Heat-bath dynamics of an Ising chain with second-neighbour coupling

Each site of an infinite chain has a spin + or −. A configuration's weight has a factor 2 for each pair of equal neighbours, 2/3 for each equal pair at distance 2 and 4 for each + spin. At rate 1 each site is redrawn given all the others. Bound the generator's gap Δ in equilibrium.

All bounds are rounded outwards (lower ones down, upper ones up), and net rates are rounded down. The percentage width comes from the printed bounds, as does the percentage after “at least”, which is rounded down.

Minus the generator is H = Σhᵢ, with projectors hᵢ = 1 − (conditional average over site i). In each context, with a dot for that site, the odds of +:− are
64:9 in ++·++
16:1 in ++·+− −+·++
16:9 in ++·−+ +−·++
4:1 in ++·−− +−·+− −+·−+ −−·++
4:9 in +−·−+
1:1 in +−·−− −−·−+
36:1 in −+·+−
9:1 in −+·−− −−·+−
9:4 in −−·−−

Path coupling gives Δ ≥ κ if a one-site difference between two copies always heals faster, by κ, than it spreads. It spreads to a neighbour at the difference of that neighbour's two flip rates. The worst contexts, one for each net rate:
context | healing rate | spreading rates at offsets −2,−1,1,2 | net
++−−·+−−− | 1 | 4/25, 108/325, 27/130, 1/10 | 1/5
++−−·+−+− | 1 | 4/25, 108/325, 3/10, 20/629 | 0.175
++−+·+−−+ | 1 | 80/1241, 108/325, 3/10, 4/25 | 0.143
++−−·+−−+ | 1 | 4/25, 108/325, 27/130, 4/25 | 7/50
++−−·−−++ | 1 | 4/25, 3/10, 3/10, 4/25 | 2/25
So Δ ≥ 2/25. Taking each rate at its worst over all contexts, as Dobrushin does, leaves 1 − 5/26 − 108/325 − 108/325 − 5/26, which fails.

On 2 free sites (in parentheses) between fixed ones, the slowest blocks of H are
++(++,+−,−+,−−)++: [[450,−225,−225,0], [−1600,2257,0,−657], [−1600,0,2257,−657], [0,−1168,−1168,2336]]/1825, eigenvalues 0, 0.763, 1.24, 2
++(++,+−,−+,−−)−+ (and 1 more with this spectrum): [[2314,−1989,−325,0], [−3536,4641,0,−1105], [−5200,0,9025,−3825], [0,−4420,−1700,6120]]/5525, characteristic polynomial x(x − 2)(27625x² − 55250x + 26329), eigenvalues 0, 0.783, 1.22, 2
+−(++,+−,−+,−−)−+: [[4,−2,−2,0], [−8,13,0,−5], [−8,0,13,−5], [0,−5,−5,10]]/10, eigenvalues 0, 7/10, 13/10, 2
+−(++,+−,−+,−−)−− (and 1 more with this spectrum): [[39,−13,−26,0], [−117,182,0,−65], [−104,0,144,−40], [0,−65,−90,155]]/130, characteristic polynomial x(x − 2)(1300x² − 2600x + 1219), eigenvalues 0, 0.750, 1.25, 2
−−(++,+−,−+,−−)−−: [[26,−13,−13,0], [−117,157,0,−40], [−117,0,157,−40], [0,−90,−90,180]]/130, eigenvalues 0, 103/130, 157/130, 2

On 3 free sites, the slowest blocks of H are
++(+++,++−,+−+,+−−,−++,−+−,−−+,−−−)++: eigenvalues 0, 0.718, 0.899, 1.37, 1.76, …
++(+++,++−,+−+,+−−,−++,−+−,−−+,−−−)+− (and 1 more with this spectrum): eigenvalues 0, 0.740, 0.927, 1.32, 1.78, …
++(+++,++−,+−+,+−−,−++,−+−,−−+,−−−)−+ (and 1 more with this spectrum): eigenvalues 0, 0.753, 0.886, 1.34, 1.73, …
++(+++,++−,+−+,+−−,−++,−+−,−−+,−−−)−− (and 1 more with this spectrum): eigenvalues 0, 0.764, 0.900, 1.32, 1.77, …
+−(+++,++−,+−+,+−−,−++,−+−,−−+,−−−)+− (and 1 more with this spectrum): eigenvalues 0, 0.768, 0.925, 1.29, 1.71, …
−+(+++,++−,+−+,+−−,−++,−+−,−−+,−−−)+−: eigenvalues 0, 0.773, 0.943, 1.28, 1.82, …

A short certificate, checked exactly, is M = 0.5{h₁,h₂} + 0.5{h₂,h₃} + {h₁,h₃} + ΣᵢΣ_P aᵢ(P) Pᵢ ≥ 0, where h = ΣP, with one projector P for each context:
context | a₁, a₂, a₃ | 1 − Σa
++·++ | 0.07, 0.2, 0.08 | 0.65
++·+− | 0.13, 0.16, 0.06 | 0.65
++·−+ | 0.15, 0.07, 0.13 | 0.65
++·−− | 0.14, 0.1, 0.11 | 0.65
+−·++ | 0.12, 0.1, 0.13 | 0.65
+−·+− | 0.3, 0, 0.05 | 0.65
+−·−+, +−·−−, −−·−− | 0.2, 0, 0.15 | 0.65
−+·++, −+·+− | 0.05, 0.2, 0.1 | 0.65
−+·−+, −−·−+ | 0.1, 0, 0.25 | 0.65
−+·−− | 0.1, 0.05, 0.2 | 0.65
−−·++ | 0.1, 0.1, 0.15 | 0.65
−−·+− | 0.2, 0.05, 0.1 | 0.65
The anticommutators have total weight 1 at each distance up to 2, as in H², and farther terms commute and have products ≥ 0. So the translates of M add up to at most H² − 0.65H, and Δ ≥ 0.65.

The transfer matrix on ++, +−, −+, −− is [[16,3,0,0], [0,0,8,6], [24,2,0,0], [0,0,12,4]]/3. From 81x⁴ − 540x³ + 432x² − 1200x − 1600 = 0 its top eigenvalue is 6.273, with left vector (1, 0.1719, 0.1175, 0.06960) and right (1, 0.9396, 1.375, 1.114). Unrounded, these give P(+++) = 0.60706, P(++−) = 0.10695, P(+−+) = 0.07175, P(+−−) = 0.04358, P(−++) = 0.10695, P(−+−) = 0.00837, P(−−+) = 0.04358, P(−−−) = 0.01176.

Upper bounds. A test function Σₓe^(ikx)uₓ gives Δ ≤ f/S, its Dirichlet form over its variance, per site. Below, [w] is 1 where the string w occurs and 0 elsewhere. For u = spin at k = π/3, f sums probability × rate × |change|² over one direction of each move that contributes: ++(−→+)++ 0.0617 × 64/73 × 4; ++(−→+)+− 0.00483 × 16/17 × 4; ++(−→+)−+ 0.0318 × 16/25 × 4; ++(−→+)−− 0.00859 × 4/5 × 4; −+(−→+)++ 0.00483 × 16/17 × 4; −+(−→+)+− 0.000378 × 36/37 × 4; −+(−→+)−+ 0.00249 × 4/5 × 4; −+(−→+)−− 0.000673 × 9/10 × 4; +−(−→+)++ 0.0318 × 16/25 × 4; +−(−→+)+− 0.00249 × 4/5 × 4; +−(−→+)−+ 0.00729 × 4/13 × 4; +−(−→+)−− 0.00197 × 1/2 × 4; −−(−→+)++ 0.00859 × 4/5 × 4; −−(−→+)+− 0.000673 × 9/10 × 4; −−(−→+)−+ 0.00197 × 1/2 × 4; −−(−→+)−− 0.000531 × 9/13 × 4. S is the Fourier sum of the covariances at all distances, and both come from unrounded values. The best few distinct bounds from each length of string, with k the best multiple of π/2 or π/3 for each u:
u | mean | covariance at distance 0, 1, … | k | S | f | Δ ≤
spin | 0.659 | 0.566, 0.105, −0.0360 | π/3 | 0.743 | 0.511 | 0.688
[++] | 0.714 | 0.204, 0.0972, 0.00632 | π/3 | 0.3171 | 0.2504 | 0.790
[+−] | 0.115 | 0.102, −0.0133, −0.00809 | π/3 | 0.0979 | 0.0980 | 1.01
[+++] | 0.607 | 0.239, 0.148, 0.0703 | 0 | 0.668 | 0.578 | 0.866
[++−] | 0.107 | 0.0955, −0.0114, −0.0114 | π/3 | 0.0994 | 0.101 | 1.02
[++++] | 0.516 | 0.250, 0.172, 0.107, 0.0508 | 0 | 0.905 | 0.833 | 0.921
Optimizing u on 3, 4, 5, 7, 9 sites (4, 8, 16, 64, 256 parameters, 0.5 s) gives Δ ≤ 0.6863, 0.68532, 0.68530, 0.68529, 0.68529 at k = 5π/16.

Lower bounds. Let εₘ be the least nonzero level of m consecutive terms with the worst fixed boundary. Terms more than 2 apart commute, so their products are ≥ 0, and ‖h‖ ≤ 1. Squaring the block and adding its translates, as Knabe did, then gives Δ ≥ (mεₘ − 2²)/(m − 2). Gosset and Mozgunov's weights j(m + 1 − j) on the terms give (225/196)(ε₈ − 8/15) at m = 8. More flexibly, a semidefinite program makes Σᵢⱼhᵢhⱼ/(m − |i − j|) − γΣhᵢ/m + Y⊗1 − 1⊗Y ≥ 0 on the block, where Y acts on the excited states of m − 1 terms, within each class of strings that they connect. Over all translates Y cancels and only distant products are missing, so H² ≥ γH and Δ ≥ γ.
m | largest matrix | εₘ ≥ | that boundary | Knabe | Gosset–Mozgunov | unknowns in Y | γ | seconds
3 | 8 | 0.7180 | ++…++ | none | none | 96 | 0.665 | 0.07
4 | 16 | 0.7142 | ++…++ | none | none | 448 | 0.6837 | 0.2
5 | 32 | 0.7123 | ++…−+ | none | none | 1920 | 0.68479 | 2
6 | 64 | 0.7017 | ++…++ | 0.0525 | none | – | not run | 0.06
7 | 128 | 0.6992 | ++…++ | 0.178 | 0.0656 | – | not run | 0.09
8 | 256 | 0.7008 | ++…+− | 0.267 | 0.192 | – | not run | 0.5

What mattered at m = 5. Each version of that inequality is limited by a worst block state (uncertified), whose products at distance 0, 1, … add up to about the best γ, in units of its energy. With Y = 0 it has 16, 28, 12, 28, 16% of its energy on successive terms (averaged over degenerate states), whereas Y forces equal shares.
version | % of its energy in the leading contexts | products by distance | γ
Y = 0 | ++·++: 34, ++·−+: 18, +−·++: 18, ++·−−: 5, the rest: 25 | 1.000, −0.283, −0.097, 0.0004, ≈0 | 0.621
no products beyond distance 2 | ++·++: 42, ++·−+: 16, +−·++: 16, ++·−−: 5, the rest: 21 | 1.000, −0.252, −0.076 | 0.672
full | ++·++: 41, ++·−+: 16, +−·++: 16, ++·−−: 5, the rest: 22 | 1.000, −0.243, −0.075, 0.002, ≈0 | 0.68479

So 0.68479 ≤ Δ ≤ 0.68529, a width of 0.073% of the upper bound. The level ε₈ exceeds Δ by at least 2.2%.